Weighted cluster bounds for the t–J model on the sawtooth chain at n = 1/2

Spin-½ electrons move on an infinite one-dimensional lattice with sites A and B in each cell, and the operators c are projected so that no site is doubly occupied. Each cell's bonds, with the far end's cell offset in brackets, are of two types:
  α (base): A–A(1), with t = 1, J = 0.5
  β (teeth): A–B, B–A(1), with t = 0.7, J = 0.24
Coordination numbers are 4 for A, and 2 for B.

  H = Σ_bonds [−t T_ij + J(S_i·S_j − (1/4) n_i n_j)],

with T_ij = Σ_σ (c†_iσ c_jσ + h.c.), n_i = n_i↑ + n_i↓ and S_i the spin at i. There are n = 1/2 electrons per site, or 1 per cell, and e is the ground-state energy per site. How well do clusters of 2 to 10 sites bound e from below?

Bounds are rounded outwards (lower ones down, upper ones up). Unless stated otherwise, gaps and percentages come from the printed numbers.

Single bonds. First write H as a sum of two-site operators h.
  α, 1 per cell (1 = A, 2 = A): h = −T_12 + 0.5 S_1·S_2 − 0.125 n_1 n_2. With N = 0 to 2 electrons the lowest levels are 0, −1 and −0.5.
  β, 2 per cell (1 = A, 2 = B): h = −0.7 T_12 + 0.24 S_1·S_2 − 0.06 n_1 n_2. The levels are 0, −0.7 and −0.24.
The minima add, so e ≥ [−1 + 2 × (−0.7)]/2 = −1.2000.

Upper bounds come from trial states. Uncorrelated sites, filled at random, have energy −49/1600. A Fermi sea with one fixed spin direction on each site (a net spin of 0.25 per site) gives e ≤ −0.5888. Matrix-product states of bond dimension 16, 40 and 100 give e ≤ −0.7111, −0.7131 and −0.7135. A gap is the distance from a lower bound to −0.7135, relative to the energy −49/1600 + 0.7135 ≈ 0.6829 gained over the uncorrelated sites.

Anderson's clusters. Averaging a ground state over the lattice's symmetries keeps its energy and gives equivalent terms equal means. So if a cluster operator h has the same total coefficient, for each type of term, as one cell of H − μ Σ n_i, then 2e − μ = ⟨h⟩, which is at least the lowest level λ of h over all sectors of particle number and Sᶻ. Each bound has its own best μ, and a cluster's means refer to a mixture of the lowest states of h with the right density. The table gives the lower bound on e when each total is shared equally, and when the shares are optimized. Sites are named by position, so B1 is site B of cell 1.
row | sites | shape | bonds | largest sector | equal weights | optimized | gap | seconds
(a) | A0 B0 A1 | triangle | 1α 2β | 6 | −0.8894 | −0.8894 | 26% | <0.1
(b) | A0 B0 A1 A2 | triangle, one dangling site | 2α 2β | 12 | −0.9006 | −0.8817 | 25% | <0.1
(c) | A0 B0 A1 B1 | triangle, one dangling site | 1α 3β | 12 | −0.8971 | −0.8894 | 26% | <0.1
(d) | A0 B0 A1 B1 A2 | two triangles | 2α 4β | 30 | −0.8006 | −0.7730 | 8.7% | 0.1
(e) | A0 B0 A1 B1 A2 A3 | two triangles, one dangling site | 3α 4β | 90 | −0.8036 | −0.7688 | 8.1% | 0.3
(f) | A0 B0 A1 B1 A2 B2 | two triangles, one dangling site | 2α 5β | 90 | −0.7896 | −0.7530 | 5.8% | 0.4
(g) | A0 B0 A1 B1 A2 B2 A3 | three triangles | 3α 6β | 210 | −0.7758 | −0.7408 | 4.0% | 0.5
(h) | A0 B0 A1 B1 A2 B2 A3 A4 | three triangles, one dangling site | 4α 6β | 560 | −0.7877 | −0.7408 | 4.0% | 3
(i) | A0 B0 A1 B1 A2 B2 A3 B3 | three triangles, one dangling site | 3α 7β | 560 | −0.7754 | −0.7407 | 4.0% | 3
(j) | A0 B0 A1 B1 A2 B2 A3 B3 A4 | four triangles | 4α 8β | 1680 | −0.7612 | −0.7324 | 2.8% | 1
(k) | A0 B0 A1 B1 A2 B2 A3 B3 A4 A5 | four triangles, one dangling site | 5α 8β | 4200 | −0.7655 | −0.7320 | 2.7% | 25
(l) | A0 B0 A1 B1 A2 B2 A3 B3 A4 B4 | four triangles, one dangling site | 4α 9β | 4200 | −0.7548 | −0.7296 | 2.4% | 24
With equal weights (b), (c), (e), (h) and (k) each lose to some smaller cluster. Optimized, (f) with 6 sites beats every equal-weight row.

Number the sites as listed, from 1. Row (b) has bonds α 13 34, β 12 23. Its optimized weights, at μ = 0.01, round to
  h = −0.67 T_13 − 0.33 T_34 − 0.68 T_12 − 0.72 T_23 + 0.16 S_1·S_3 + 0.34 S_3·S_4 + 0.28 S_1·S_2 + 0.2 S_2·S_3 + 0.05 n_1 n_3 − 0.175 n_3 n_4 − 0.11 n_1 n_2 − 0.01 n_2 n_3 − 0.05 n_1 + 0.08 n_3 − 0.04 n_4 − 0.01 n_2.
With 0, 1, 2, … electrons the lowest levels are about 0.00, −1.40, −1.773, −1.753, −0.73. The proved minimum gives e ≥ [−1.7734 + 0.01]/2 = −0.8817.

Row (d) has bonds α 13 35, β 12 23 34 45. Its optimized weights, at μ = 0.19, round to
  h = −(T_13 + T_35)/2 − 0.23(T_12 + T_45)/2 − 1.17(T_23 + T_34)/2 + 0.5(S_1·S_3 + S_3·S_5)/2 − 0.17(S_1·S_2 + S_4·S_5)/2 + 0.65(S_2·S_3 + S_3·S_4)/2 − 0.125(n_1 n_3 + n_3 n_5)/2 + 0.03(n_1 n_2 + n_4 n_5)/2 − 0.15(n_2 n_3 + n_3 n_4)/2 − 0.25(n_1 + n_5)/2 + 0.06 n_3 − 0.19(n_2 + n_4)/2.
The levels are about 0.00, −1.18, −1.736, −1.736, −1.62, −1.10. The proved minimum gives e ≥ [−1.7364 + 0.19]/2 = −0.7732. A separate certificate, not shown, has less rounded coefficients, and its own minimum over all particle numbers gives −0.7730.

Row (j) has bonds α 13 35 57 79, β 12 23 34 45 56 67 78 89. In its certificate, at μ = 0.01, h is the sum over rows of the coefficient times the average of the operators.
operators | equal share | mean at equal shares (uncertified) | optimized coefficient, rounded
T_ij on α bonds, total −1:
  T_13, T_79 | 1/2 | 0.59 | −0.25
  T_35, T_57 | 1/2 | 0.46 | −0.75
T_ij on β bonds, total −1.4:
  T_12, T_89 | 1/4 | 0.71 | −0.04
  T_23, T_78 | 1/4 | 0.55 | −0.39
  T_34, T_67 | 1/4 | 0.58 | −0.35
  T_45, T_56 | 1/4 | 0.57 | −0.62
S_i·S_j on α bonds, total 0.5:
  S_1·S_3, S_7·S_9 | 1/2 | −0.14 | 0.12
  S_3·S_5, S_5·S_7 | 1/2 | −0.07 | 0.38
n_i n_j on α bonds, total −0.125:
  n_1 n_3, n_7 n_9 | 1/2 | 0.23 | −0.02
  n_3 n_5, n_5 n_7 | 1/2 | 0.25 | −0.105
S_i·S_j on β bonds, total 0.48:
  S_1·S_2, S_8·S_9 | 1/4 | −0.12 | −0.07
  S_2·S_3, S_7·S_8 | 1/4 | −0.13 | 0.29
  S_3·S_4, S_6·S_7 | 1/4 | −0.09 | −0.05
  S_4·S_5, S_5·S_6 | 1/4 | −0.07 | 0.31
n_i n_j on β bonds, total −0.12:
  n_1 n_2, n_8 n_9 | 1/4 | 0.16 | 0.01
  n_2 n_3, n_7 n_8 | 1/4 | 0.23 | −0.06
  n_3 n_4, n_6 n_7 | 1/4 | 0.17 | 0
  n_4 n_5, n_5 n_6 | 1/4 | 0.16 | −0.07
n_i on A, total −0.01:
  n_1, n_9 | 2/5 | 0.53 | −0.04
  n_3, n_7 | 2/5 | 0.55 | −0.01
  n_5 | 1/5 | 0.52 | 0.04
n_i on B, total −0.01:
  n_2, n_8 | 1/2 | 0.50 | 0.03
  n_4, n_6 | 1/2 | 0.43 | −0.04
The levels are about 0.00, −0.79, −1.23, −1.39, −1.476, −1.474, −1.441, −1.34, −1.15, −0.73. The proved minimum gives e ≥ [−1.4759 + 0.01]/2 ≥ −0.7330. A separate certificate with less rounded coefficients gives −0.7324. Equal weights let ⟨T_12⟩ exceed ⟨T_23⟩ by 0.16, and the optimum brings both to about 0.59.

Reweighting (j) gains 0.0288, or 60% of its gap at equal weights. By the unrounded bounds of separate runs, reweighting only T_ij gives 72% of that gain, only S_i·S_j gives 16%, only n_i n_j gives 10% and only n_i gives 4%. Reweighting all but T_ij gives 78%, all but S_i·S_j gives 87%, all but n_i n_j gives over 99% and all but n_i gives over 99%.

The gap 0.0189 of (j) splits among the terms of H by the difference of their uncertified means:
term | coefficient per site | mean in the bound | in the best trial state | part of the gap
T_ij on α bonds | −0.5 | 0.4904 | 0.4766 | 0.0069
T_ij on β bonds | −0.7 | 0.5916 | 0.5791 | 0.0088
S_i·S_j on α bonds | 0.25 | −0.0868 | −0.0816 | 0.0013
n_i n_j on α bonds | −0.0625 | 0.2540 | 0.2482 | 0.0004
S_i·S_j on β bonds | 0.24 | −0.1017 | −0.0948 | 0.0017
n_i n_j on β bonds | −0.06 | 0.1845 | 0.1873 | −0.0002

Result: −0.7296 ≤ e ≤ −0.7135, a gap of 2.4%. The lower bound comes from row (l), by a separate certificate that is not shown. The best mean-field energy found, −0.5888, is too high by 0.1247 to 0.1408.